Si–H stretches of bromodisilane with 3 quanta

In bromodisilane (SMILES [SiH3][SiH2]Br), take 2 Si–H bonds that share their Si atom, namely those of the SiH₂ group, and no other motion. With Δrᵢ a bond's extension and Morse parameters a = 1.48 Å⁻¹, let xᵢ = aᵢΔrᵢ ∈ ℝ, pᵢ = −i∂/∂xᵢ and yᵢ = 1 − exp(−xᵢ). Masses, angles and B3LYP/def2-SVP force constants, rounded, give in cm⁻¹

H = 38(p₁² + p₂²) − 0.85p₁p₂ + 32700(y₁² + y₂²) + 470y₁y₂.

With eigenvalues E₀ ≤ E₁ ≤ … counted by multiplicity, enclose the cluster E₆ to E₉, in which the bonds share 3 quanta. All claims are about this model, not about experiment.

Bounds, including derived ones and the highest Ritz value, are rounded outwards (lower ones down, upper ones up), and the fraction paid for each cross term is rounded up. Percentages come from the printed numbers.

Uncoupled, the Morse levels are 2229.439(v + ½) − 38(v + ½)². In products of those states the cluster's diagonal energies are 8443.7 for |30⟩, |03⟩; 8596.8 for |21⟩, |12⟩. Moving one quantum gives elements such as ⟨30|H|21⟩ = −6.9 and ⟨21|H|12⟩ = −8.0; for harmonic bonds 1 and 2 with a single quantum it would be −0.425·29.33 + 235/29.33 = −4.5, where 29.33 is √(32700/38). The eigenvalues of this block are the usual local-mode estimate, and are not bounds.

To count levels, pay for each cross term out of its two squares (2|ab| ≤ a² + b²). That leaves 0.988 of the pᵢ² terms and 0.992 of the yᵢ² terms, so H is at least a sum of Morse oscillators with levels 2207.140(v + ½) − 37.544(v + ½)². It gives E₆ ≥ 8359.2, which is 83.8 too low. But it has just 10 states with at most 3 quanta, and the lowest of the others, |04⟩, proves E₁₀ ≥ 10266.

That is 1661 above the highest Ritz value in those 10 products, 8605.28, so Temple's inequality, with that Ritz vector's variance, gives E₉ ≥ 8603.93. For the other levels it would divide by spacings inside the cluster. Lehmann's method needs only the outer gap: if (H − λ)(H − 10266) is negative on a j-dimensional space, then E_(10−j) > λ. The table gives the distance between Lehmann's and Ritz's bounds before rounding (but with their floating-point margins), for three levels and for the widest in the cluster, which is also given relative to the cluster's spread of 162.

quanta in the basis | functions | E₀ | E₆ | E₉ | widest | widest/spread | time
≤ 3 | 10 | 0.00022 | 0.83 | 1.3 | 1.4 | 0.86% | 20 ms
≤ 5 | 21 | 1.4×10⁻⁶ | 0.10 | 0.094 | 0.22 | 0.14% | 20 ms
≤ 7 | 36 | 6.6×10⁻⁸ | 0.0015 | 0.0011 | 0.0024 | 0.0015% | 20 ms
≤ 9 | 55 | 6.6×10⁻⁸ | 3.4×10⁻⁵ | 2.4×10⁻⁵ | 3.6×10⁻⁵ | 2.2×10⁻⁵% | 30 ms

The best enclosures are 2210.48303 ≤ E₀ ≤ 2210.48304 and the following. The last column is the Ritz state's weight on products with all quanta in one bond, uncertified.

level | enclosure | block's eigenvalue | which is | weight
E₆ | [8442.98614, 8442.98619] | 8443.352 | too high | 1.00
E₇ | [8443.07782, 8443.07787] | 8443.444 | too high | 1.00
E₈ | [8588.78150, 8588.78154] | 8589.150 | too high | 0.002
E₉ | [8604.73750, 8604.73754] | 8605.092 | too high | 0.002

The same calculation encloses the lower clusters. The lowest 2 levels of a cluster span [8.4606, 8.4607] with 1 quantum, [1.1624, 1.1625] with 2 and [0.09163, 0.09173] with 3. So for these Si–H bonds the span provably shrinks from 1 to 3 quanta.

Gaps and ratios use the printed bounds unless stated. Intermediate decimals and uncertified values are each rounded from full precision.